Bound states of a waveguide link with two leads

← A
· ↓

The lettered column is 1 wide, and the row is 1 high. Each arrow continues its row or column to infinity. With hard walls, bound the eigenvalues λₙ of −∇² below the continuum.

Bounds are rounded outwards (lower ones down, upper ones up). Gaps and percentages come from the printed numbers.

The leads are 1 wide, so the continuum's edge is π² = 9.869604. Cutting off the leads and separating these pieces, with Neumann conditions on all sides that aren't entirely wall, can only lower any level that lies below the edge:

piece | size | hard on | levels/π²
A | 1×1 | right, top | (1/2)² + (1/2)² = 1/2; too high: (1/2)² + (3/2)² = 5/2

With one value below 1, at most one level lies there. Hard walls around A give 2, too high to show binding.

Cut each lead off. A hard wall at the cut raises the levels. A Robin wall with the coefficient κ = √(t − ε), where t is that lead's threshold, can only lower any level that lies below the energy ε. With ε at the edge, finite elements (Lehmann–Goerisch from below, Ritz from above) bracket the count:

lead kept, in widths | Robin levels ≥ | hard levels ≤ | count | time
0 | 4.934, 24.67 | 19.75 | 0 to 1 | 0.2 s
1/2 | 8.608, 13.24 | 10.92 | 0 to 1 | 0.2 s
3/2 | 9.062, 10.59 | 9.332, 12.75 | 1 | 0.2 s

Putting ε at the level gives the lower bound below, and trial tails that decay at the rate κ give the upper one. Binding is the edge minus the upper bound.

n | κ | lower | upper | binding/edge | gap/binding
1 | 0.8362 | 9.16993 | 9.17007 | 7.09% | 0.020%

So exactly one level lies below the edge.